The Hartree–Fock weight in SiCl₂, from energy moments

SiCl₂ lies in the yz plane, with z pointing from Si along the bisector of its two equal bonds. It has Si–Cl = 2.11 Å and ∠ClSiCl = 102°. Ĥ is the Coulomb Hamiltonian of 16 electrons (32 more are frozen) in 11 orbitals: 6b₂² 9a₁² 7b₂² 10a₁² 3b₁² 2a₂² 8b₂² 11a₁² of Hartree–Fock (RHF) in cc-pVDZ, and the 3 virtual combinations closest to the STO-3G space. Its rounded integrals define a finite-basis problem, not the continuum one. Energies are in mEh, with totals counted from E(RHF) = −1208.007 Eh. The Fock levels are 6b₂ −1091 (95% on Cl), 9a₁ −674 (55% on Cl), 7b₂ −547 (82% on Cl), 10a₁ −514 (88% on Cl), 3b₁ −502 (90% on Cl), 2a₂ −471 (100% on Cl), 8b₂ −457 (100% on Cl), 11a₁ −380 (62% on Si), 4b₁ 90 (90% on Si), 12a₁ 266 (70% on Si) and 9b₂ 268 (77% on Si). Percentages are uncertified weights of orbitals on sets of like atoms and, below, of vectors in excitations i → a of the RHF determinant (only the largest are listed).

ψ is the lowest of 2351 ¹A₁ states (in C₂v), with energy E₀. Bound w = |⟨Φ|ψ⟩|², for the RHF determinant Φ, from its Lanczos coefficients a_k (diagonal) and b_k, which encode its energy moments, and a sharp floor under the second level. Bounds are rounded outwards. Widths are taken from the printed bounds; other table entries, intermediate steps and diagnostics use unrounded values.

As exceptions, (V/D)², the share of the variance and the share of the slack come from the printed numbers.

The second ¹A₁ level (79% 3b₁ → 4b₁), rounded down, is β = 283. A verified Cholesky factorization of Ĥ − β plus a rank-one term proves that only ψ lies below it (this step needs the whole matrix, and is not timed below). So w is Φ's whole weight below 283. These are the heaviest excitations in ψ, each with the norm V and mean energy D of its part of ĤΦ, and the first-order weight (V/D)² (all uncertified):
excitation | coupling V | energy D | (V/D)² | weight in ψ
11a₁² → 4b₁² | 44 | 455 | 0.0094 | 0.0078
9a₁ 11a₁ → 4b₁² | 51 | 792 | 0.0041 | 0.0053
11a₁² → 9b₂² | 52 | 793 | 0.0043 | 0.0034
7b₂ 11a₁ → 12a₁ 9b₂ | 46 | 992 | 0.0022 | 0.0021
7b₂ 3b₁ → 4b₁ 9b₂ | 52 | 1128 | 0.0021 | 0.0020

Their V² make up 29% of the variance, b₁² = 203.72². With a₁ = 0, Cantelli's inequality gives w ≥ 283²/(283² + 203.72²) ≈ 0.658. Next, a₂ = 1212.94, so the Ritz values are 606.47 ∓ √(606.47² + 203.72²) = −33.30 and 1246.24. As E₀ is below the first, averaging (Ĥ − 1246.24)² in Φ gives w ≤ (203.72² + 1246.24²)/1279.54² ≈ 0.974 (Gauss). For the other side, the pivots of the Lanczos matrix minus β start from d₁ = −283, with d₂ = 1212.94 − 283 + 203.72²/283 = 1076.6. Closing the chain with a* = β + b₂²/d₂ = 283 + 562.97²/1076.6 = 577.4 makes β an eigenvalue, with the levels −54.2, 283 and 1561.6 (Gauss–Radau) and the lowest eigenvector (1, −0.2662, 0.2372). No spectrum with these moments has less weight below β (Chebyshev–Markov–Stieltjes), so w ≥ 1/(1 + 0.2662² + 0.2372²) ≈ 0.887.

Repeating this for 10 steps (55 ms to find a_k and b_k), the lowest levels also enclose E₀ (Lehmann, Ritz). The last column uses the uncertified w = 0.95573:
k | a_k | b_k | d_k | a* | E₀ ≥ | E₀ ≤ | w ≥ | w ≤ | width/(1 − w)
1 | 0 | 204 | −283 | 136 | −146.7 | 0 | 0.658 | 1 | 7.7
2 | 1213 | 563 | 1077 | 577 | −54.3 | −33.3 | 0.887 | 0.974 | 2.0
3 | 2106 | 1108 | 1529 | 1085 | −43.4 | −37.6 | 0.934 | 0.965 | 0.70
4 | 2842 | 1554 | 1756 | 1658 | −41.1 | −38.8 | 0.946 | 0.961 | 0.34
5 | 3684 | 1856 | 2026 | 1983 | −40.30 | −39.38 | 0.9516 | 0.9585 | 0.16
6 | 4387 | 2118 | 2404 | 2149 | −40.00 | −39.59 | 0.9538 | 0.9573 | 0.079
7 | 4489 | 1915 | 2340 | 1849 | −39.86 | −39.69 | 0.9550 | 0.9566 | 0.036
8 | 3462 | 1860 | 1613 | 2427 | −39.821 | −39.743 | 0.95536 | 0.95619 | 0.019
9 | 4329 | 1911 | 1901 | 2204 | −39.804 | −39.769 | 0.95554 | 0.95595 | 0.0093
10 | 4337 | 1887 | 2133 | 1952 | −39.795 | −39.780 | 0.95564 | 0.95584 | 0.0045

At k = 3, 70% of the slack is in the lower bound, whose spectrum puts 0.043 at 283. The true second level has 0.0022, and the heaviest excited levels have 0.0051 at 406 (82% 11a₁² → 4b₁²), 0.0059 at 626 (49% 9a₁ → 12a₁) and 0.0025 at 1258 (8.1% 9a₁ 7b₂ → 12a₁ 9b₂), uncertified. Lowering β to 122 or 25 would leave w ≥ 0.869 or 0.591. Knowing E₀ = −39.79 would give Eckart's w ≥ 283/322.79 ≈ 0.876, and Gordon's w ≤ 1/(1 + (39.79/203.72)²) ≈ 0.964, and then [0.945, 0.959] at k = 2, [0.9528, 0.9568] at k = 3 and [0.9546, 0.9562] at k = 4.

Varying Si–Cl, with new orbitals each time:
Si–Cl | b₁ | a₂ | b₂ | β | w ≥ (Cantelli) | w at k = 2 | w later | heaviest excitation
1.80 Å | 200 | 1500 | 641 | 405 | 0.804 | [0.939, 0.984] | [0.9680, 0.9715] at k = 5 | 0.92% 11a₁² → 4b₁²
2.11 Å | 204 | 1213 | 563 | 283 | 0.658 | [0.887, 0.974] | [0.9538, 0.9573] at k = 6 | 0.78% 11a₁² → 4b₁²
2.50 Å | 204 | 951 | 473 | 166 | 0.397 | [0.772, 0.960] | [0.9317, 0.9357] at k = 7 | 0.68% 9a₁ 11a₁ → 4b₁²
2.80 Å | 203 | 827 | 422 | 101 | 0.197 | [0.643, 0.949] | [0.9101, 0.9139] at k = 9 | 1.1% 9a₁² → 4b₁²

So w falls at each step from 1.80 Å to 2.80 Å.